The transverse-field Ising model on a triakis tetrahedron, at Γ = 1.5

With Pauli matrices on 8 sites, H = C − Γ Σ Xᵢ and C = Σ J ZᵢZⱼ over 18 bonds:
J = −1 on the path 1–2–…–8, 1–4, 1–7, 2–4, 2–6, 2–7, 2–8, 3–6, 4–6, 4–7, 5–7, 6–8
Bound the lowest energy E₀.

Bounds are rounded outwards (lower ones down, upper ones up), and the values g(b) are rounded down before they are summed. Errors come from the printed bounds.

C is least, −18, in 2 configurations, such as all up. So −18 − 8×1.5 = −30 ≤ E₀ ≤ −18. Give each site half of its bonds' energy, of size at most ½Σ|J|. Xᵢ anticommutes with that, so E₀ ≥ −4×√(1.5² + 1.5²) − 4×√(1.5² + 3²) ≥ −21.902.

No off-diagonal element is positive, so E₀ ≥ min Hψ/ψ over configurations, for any ψ > 0 (Barta). Take ψ = r^(C/2) with r = 0.728. If flipping site i raises C by 2bᵢ, then Hψ/ψ = Σ g(bᵢ) with g(b) = −b/2 − 1.5×0.728ᵇ, which is at least −3.224 at b = 6, −2.422 at 4, −2.079 at 3, −1.795 at 2, −1.592 at 1, −1.5 at 0, −1.561 at −1, −1.831 at −2, −2.388 at −3, −3.341 at −4, −7.077 at −6. The worst configuration at each value of C:
C | configurations | down spins of the worst | Hψ/ψ
−18 | 2 | {} | 4g(6) + 4g(3) ≥ −21.212
−12 | 8 | {1} | g(6) + 3g(4) + 3g(3) + g(−3) ≥ −19.115
−6 | 20 | {2} | 3g(4) + g(3) + 3g(1) + g(−6) ≥ −21.198
−4 | 24 | {1,2} | g(4) + g(3) + 2g(2) + 2g(1) + g(−1) + g(−4) ≥ −16.177
−2 | 30 | {1,2,3} | g(3) + 2g(2) + g(1) + g(0) + 2g(−1) + g(−2) ≥ −13.714
0 | 48 | {2,5} | 3g(2) + 3g(1) + g(−3) + g(−6) ≥ −19.626
2 | 60 | {2,4} | 2g(2) + 2g(1) + 2g(−1) + 2g(−4) ≥ −16.578
4 | 48 | {2,4,5} | g(1) + 2g(0) + 3g(−1) + g(−2) + g(−4) ≥ −14.447
6 | 16 | {2,4,6,7} | 4g(0) + 4g(−3) ≥ −15.552
So Barta's bound is E₀ ≥ −21.212.

The eigenvector certifies −20.22448 ≤ E₀ ≤ −20.22447. It has mean X ≈ 0.37, and weight ≈ 0.74 on the 2 minima of C. Optimized Barta and Rayleigh bounds, with sizes counted after symmetry, and errors from that upper end relative to the 2.22447 that it gains below −18:
  log ψ ∝ C (1 parameter): −21.206 (44%) and −20.022 (9.1%)
  a weight per bond (2 parameters): −20.841 (28%) and −20.035 (8.5%)
  + ZᵢZⱼ at distance 2 (4 parameters): −20.464 (11%) and −20.134 (4.1%)
  + any function of each bᵢ (9 parameters): −20.2285 (0.18%) and −20.22433 (<0.01%)
Minimizing ⟨H⟩ subject only to ⟨O†O⟩ ≥ 0 needs no enumeration. It gives −20.502 (12%; 14 moments) with O spanned by 1 and single Paulis, −20.502 (12%; 27 moments) with bond ZZ too and −20.237 (0.56%; 119 moments, 0.3 s) with all bond strings.

The two simple lower bounds at other fields, each retuned:
Γ | anticommutation ≥ | r | Barta ≥ | E₀ ≤
0.25 | −18.13 | 0.53 | −18.18 | −18.06
1 | −19.87 | 0.675 | −19.61 | −18.99
3 | −30.39 | 0.828 | −28.70 | −27.06
10 | −82.21 | 0.9476 | −81.01 | −80.52